Two equal rooms joined by two doors

The hard box 0 < x < 12, 0 < y < 3 has a thin hard wall at x = 6, open for 0 < y < 1 and 2 < y < 3. Bound the lowest levels of the continuum −∇².

Bounds, including those on the lowest level's shift, are rounded outwards (lower ones down, upper ones up). Gaps and the shift come from the printed numbers.

Without the wall, the first levels are 17π²/144 = 1.165 and 5π²/36 = 1.37078. With the doors shut, the first is 5π²/36 = 1.37078. At energy E, the mode sin qy with q = mπ/3 has κ = √(q² − E), and with unit value at the wall and zero at both ends, its slope drops there by D = 2κ coth 6κ.

Weinstein's method lowers the levels by relaxing ψ = 0 on the wall to the single condition ∫gψ dy = 0. Take g = 3 on (1, 1.25), 2 on (1.25, 1.75) and 3 on (1.75, 2), so that G = ∫g sin qy dy = [3 cos(q) − cos(5q/4) + cos(7q/4) − 3 cos(2q)]/q. At E = 1.35:

m | κ | D | G | G²/D ≤
1 | 0.503366i | −8.252 | 2.3705 | −0.6809
3 | 2.919 | 5.838 | −1.4597 | 0.3650
5 | 5.105 | 10.21 | 0.204 | 0.0041
7 | 7.238 | 14.48 | 0.673 | 0.0313
9 | 9.353 | 18.71 | −0.7867 | 0.0331
11 | 11.46 | 22.92 | 0.305 | 0.0041
13 | 13.564 | 27.13 | 0.258 | 0.0025
15 | 15.665 | 31.33 | −0.472 | 0.0072
17 | 17.764 | 35.53 | 0.277 | 0.0022
19 | 19.863 | 39.73 | 0.054 | 0.0001

The modes that the table skips have G = 0. The later terms add at most 0.0048, for a total of at most −0.2265. A negative total means that the constraint removes the one level below E, so λ₁ ≥ 1.35. From above, let ψ solve −∇²ψ = Eψ in each room. Across the doors it is piecewise linear, with 0 at the ends and 1 at 0.5 and 1 at 2.5. Its transform is F = [4 sin(q/2) − 2 sin(q) − 2 sin(2q) + 4 sin(5q/2)]/q². At E = 1.37:

m | κ | D | F | F²D ≤
1 | 0.522855i | −234.3 | 0.4887 | −55.95
3 | 2.9154 | 5.831 | 0.811 | 3.84
5 | 5.103 | 10.21 | 0.272 | 0.76
7 | 7.236 | 14.47 | −0.139 | 0.28
9 | 9.352 | 18.70 | −0.090 | 0.16
11 | 11.46 | 22.92 | −0.004 | 0.01
13 | 13.563 | 27.13 | 0.003 | 0.01
15 | 15.664 | 31.33 | 0.032 | 0.04
17 | 17.764 | 35.53 | 0.0236 | 0.02
19 | 19.86 | 39.72 | −0.019 | 0.02

The modes that the table skips have F = 0. The later terms add at most 0.05, for a total of at most −50.76. This has the sign of ∫|∇ψ|² − Eψ², so λ₁ ≤ 1.37. With several functions of each kind the sums become matrices, whose negative eigenvalues count the levels. The first row below starts afresh, with a constant g on each piece of wall and a single hat function in each door, and later rows subdivide these, most finely near the wall's tips. Levels that the first row already fixes to within 0.05% are left out.

functions g, ψ | λ₁ | λ₃ | λ₅ | λ₁'s gap/shift | time
1, 2 | 1.3557 to 1.3625 | 2.131 to 2.159 | 3.415 to 3.482 | 53% | 0.1 s
4, 4 | 1.3566 to 1.3598 | 2.134 to 2.148 | 3.425 to 3.456 | 25% | 0.1 s
8, 10 | 1.35749 to 1.35829 | 2.138 to 2.142 | 3.433 to 3.442 | 6.2% | 0.1 s
18, 24 | 1.357831 to 1.357892 | 2.139 to 2.141 | 3.437 to 3.438 | 0.47% | 0.3 s

The shift of λ₁ from the shut room is 0.01288 to 0.01295, and the table divides by the first. This shift is also the splitting from the lowest odd state, since that ignores the doors.